An exciton in a square quantum well

An electron and a hole with m_h/m_e = 3 lie between hard walls at z = 0 and 0.25. With p their relative momentum in the plane and r their distance, H = ½p² − 0.375∂²/∂z_e² − 0.125∂²/∂z_h² − 1/r, in effective atomic units. In the continuum, enclose E, the lowest level with L_z = 0 that is even about the midplane, measured from 8π².

Bounds are rounded outwards (lower ones down, upper ones up), with the costs Δ rounded down, and θ and the lowest K up. Percentages come from the printed bounds, and the one after “at most” is rounded up.

With ρ the distance in the plane, 1/r ≤ 1/ρ gives the two-dimensional level n = 1/2, E ≥ −2.

Subband n is sin(nπz/0.25). The next six pairs of electron and hole subbands of even parity, (1, 3), (2, 2), (1, 5), (2, 4), (3, 1) and (3, 3), cost 2, 3, 6, 6, 6 and 8 times 8π² more than the lowest, or at least Δ = 157, 236, 473, 473, 473 and 631. Hydrogen's ground state gives ⟨1/r⟩ ≤ √(2⟨K⟩) for the whole kinetic energy K. The ratio of that bound to K's excess over the threshold falls as K grows. So in the higher subbands it is greatest at their lowest K, about 237, where it's √474/157 ≤ θ = 0.14. So 0.86Δ is left after the attraction. Let V(ρ) be the elements of 1/r from the lowest subband, with V₁ the diagonal one. Keeping that subband alone, the planar well of depth V₁ bounds E from above. Completing a square with each higher subband's remaining cost gives the deeper well W = V₁ + ΣV²/(0.86Δ), which bounds it from below. The table shows three of the V. Its W sums five, unrounded, and charges the rest of the variance to the sixth Δ.
ρ | 1/ρ | V₁ | V to (1, 3) | V to (2, 2) | V to (1, 5) | variance of 1/r | W | 0.93/ρ + 0.17
0.01 | 100 | 32.1 | −6.7 | 13 | −0.14 | 650 | 34.1 | 93.2
0.02 | 50.0 | 24.1 | −4.2 | 7.9 | −0.13 | 180 | 24.7 | 46.7
0.03 | 33.3 | 19.7 | −2.9 | 5.4 | −0.12 | 69 | 19.9 | 31.2
0.05 | 20.0 | 14.5 | −1.6 | 2.9 | −0.099 | 17 | 14.6 | 18.8
0.09 | 11.1 | 9.51 | −0.63 | 1.1 | −0.061 | 2.2 | 9.52 | 10.5
0.2 | 5.00 | 4.78 | −0.11 | 0.19 | −0.016 | 0.062 | 4.79 | 4.82
0.3 | 3.33 | 3.26 | −0.038 | 0.065 | −0.0062 | 0.0073 | 3.26 | 3.27
0.5 | 2.00 | 1.98 | −0.0090 | 0.015 | −0.0016 | 4.1e-4 | 1.98 | 2.03
0.9 | 1.11 | 1.11 | −0.0016 | 0.0027 | −2.9e-4 | 1.3e-5 | 1.11 | 1.20
2 | 0.500 | 0.500 | −1.5e-4 | 2.5e-4 | −2.7e-5 | 1.1e-7 | 0.500 | 0.635
The last column is proved to exceed W, so E ≥ −0.17 − 0.93²/(2·0.5²) ≥ −1.90. The mean squared separation along z is 0.0625·(1/6 − 1/π²) ≈ 0.00408, so far out V₁ ≈ 1/ρ − 0.00204/ρ³.

Fine staircases put V₁'s level between −1.54426 and −1.54120, so E ≤ −1.54120. All the V² add up to the variance of 1/r in the lowest subband, so W's sum can stop after a few terms, with the remainder charged to the next Δ:
terms | next Δ | lower | gap/binding | seconds
0 | 157 | −1.55872 | 1.1% | 0.7
1 | 236 | −1.55423 | 0.85% | 0.6
2 | 473 | −1.55113 | 0.64% | 0.7
3 | 473 | −1.55113 | 0.64% | 0.7
5 | 631 | −1.55049 | 0.60% | 0.7
So one subband misses at most 0.61% of the binding energy, which is taken at the upper bound. The staircases' own error is 33% of the last gap.

The one-subband state has ⟨ρ⟩ ≈ 0.608 and ⟨V₁⟩ ≈ 2.79, and ⟨V²⟩/Δ is 0.15/157 ≈ 9.6e-4 for (1, 3), 0.53/236 ≈ 0.0022 for (2, 2), 4.0e-4/473 ≈ 8.5e-7 for (1, 5), 0.053/473 ≈ 1.1e-4 for (2, 4) and 0.15/473 ≈ 3.2e-4 for (3, 1) (uncertified).

Scaling the width, with each E measured from its own subband:
width | θ | lower | upper | gap/binding
0.075 | 0.042 | −1.81206 | −1.80968 | 0.13%
0.15 | 0.083 | −1.68094 | −1.67606 | 0.29%
0.2 | 0.12 | −1.61091 | −1.60393 | 0.44%
0.25 | 0.14 | −1.55049 | −1.54120 | 0.60%
0.3 | 0.17 | −1.4977 | −1.4857 | 0.81%